The spin of four strongly repelling electrons on a seven-site cluster with 11 bonds

The seven sites have one orbital each, and the 11 bonds are 1–2–3–4–5, 6–7, 1–7, 2–4, 2–5, 2–7, 4–6 and 4–7. The Hamiltonian is H = −t Σ hᵢⱼ + U Σ nᵢ↑nᵢ↓, where hᵢⱼ = Σσ (c†ᵢσ cⱼσ + h.c.) hops along a bond. Here t = −1, so energies are in units of |t|.

This finite Hubbard model holds four electrons, and E(S) is its lowest energy with total spin S. Which spin does the ground state have at large U, and from which U on can that be proved?

Each U that suffices for the proof is rounded up, as are bounds marked ≤. Ratios come from the printed numbers.

The one-electron levels are −2, −1.61803, −1.36147, 0, 0.61803, 0.83255 and 3.52892. The fully polarized state fills the lowest four, for an energy of −4.9795 at any U. Let T be the hopping, P project on states with no doubly occupied site, and Q = 1 − P. At U = ∞ only PTP is left.

S | multiplets in P | in Q | lowest of T | lowest of PTP
0 | 70 | 126 | −7.2361 | −4.8238
1 | 105 | 105 | −6.9795 | −5.0877
2 | 35 | 0 | −4.9795 | −4.9795

The triplet wins at U = ∞, and since that state feels no repulsion, its energy E* ≈ −5.0877 is an upper bound at every U. For another spin, let γ be the height of PTP above E*, and κ the depth of T below E*, so that Q(H − E*)Q ≥ U − κ. With B = QTP, the Schur complement shows that this spin lies above E* once U > κ + ‖B(PTP − E*)⁻¹B†‖, and more crudely once U > κ + ‖B‖²/γ. For S = 0 the crude value is about 2.1484 + 21.37/0.2639. Keeping all of QHQ gives the exact U at which the spin passes E*. Each value is rounded up and verified (0.02 s in all), and covers every larger U. S = 2 has no states in Q, and stays above E*.

S | κ | γ | ‖B‖² | U that suffices: crude | with the resolvent | with all of QHQ
0 | 2.1484 | 0.2639 | 21.37 | 83.2 | 21.1 | 16.5

So the ground state is a triplet for every U ≥ 16.5. The crude test asks for 5.0 times that, and the resolvent for 1.28 times. The triplet's own energy is lower at finite U, and an upper bound found at one U holds for all smaller U. Using it in place of E* extends the proof a step at a time.

from U | E(1) ≤ | first other spin to reach it | proved down to U
16.5 | −5.3641 | 0 | 7.33
7.33 | −5.6478 | 0 | 4.26
4.26 | −5.9184 | 0 | 2.77
2.77 | −6.1510 | 0 | 1.96
1.96 | −6.3271 | 0 | 1.5
1.5 | −6.4481 | 0 | 1.24
1.24 | −6.5243 | 0 | 1.09
1.09 | −6.5711 | 0 | 1

Together these prove S = 1 for all U ≥ 1, where we stop. Uncertified values of E(S) − E*, for the spins that depend on U, are:

U | S = 0 | S = 1
0.5 | −1.784 | −1.689
1 | −1.481 | −1.512
2 | −1.049 | −1.230
5 | −0.467 | −0.746
10 | −0.150 | −0.433
20 | 0.044 | −0.231
50 | 0.172 | −0.096

Other electron numbers N < 7 go the same way.

N | E* | other S | κ | γ | ‖B‖² | U with the resolvent | with all of QHQ
2 | −3.6180 (S = 1) | 0 | 0.3820 | 0.1836 | 15.40 | 9.56 | 5.56
3 | −4.9795 (S = 3/2) | 1/2 | 0.6385 | 0.3379 | 16.56 | 7.04 | 3.04
5 | −4.5396 (S = 1/2) | 3/2 | 2.4399 | 0.0697 | 17.48 | 66.1 | 61.7
5 | the same | 5/2 | −0.1781 | 0.1781 | 0.00 | 0 | 0
6 | −3.5289 (S = 3) | 0 | 6.4301 | 0.3506 | 22.73 | 37.8 | 30.3
6 | the same | 1 | 5.0686 | 0.2038 | 21.75 | 40.5 | 34.2
6 | the same | 2 | 2.8326 | 0.0985 | 16.63 | 40.3 | 36.1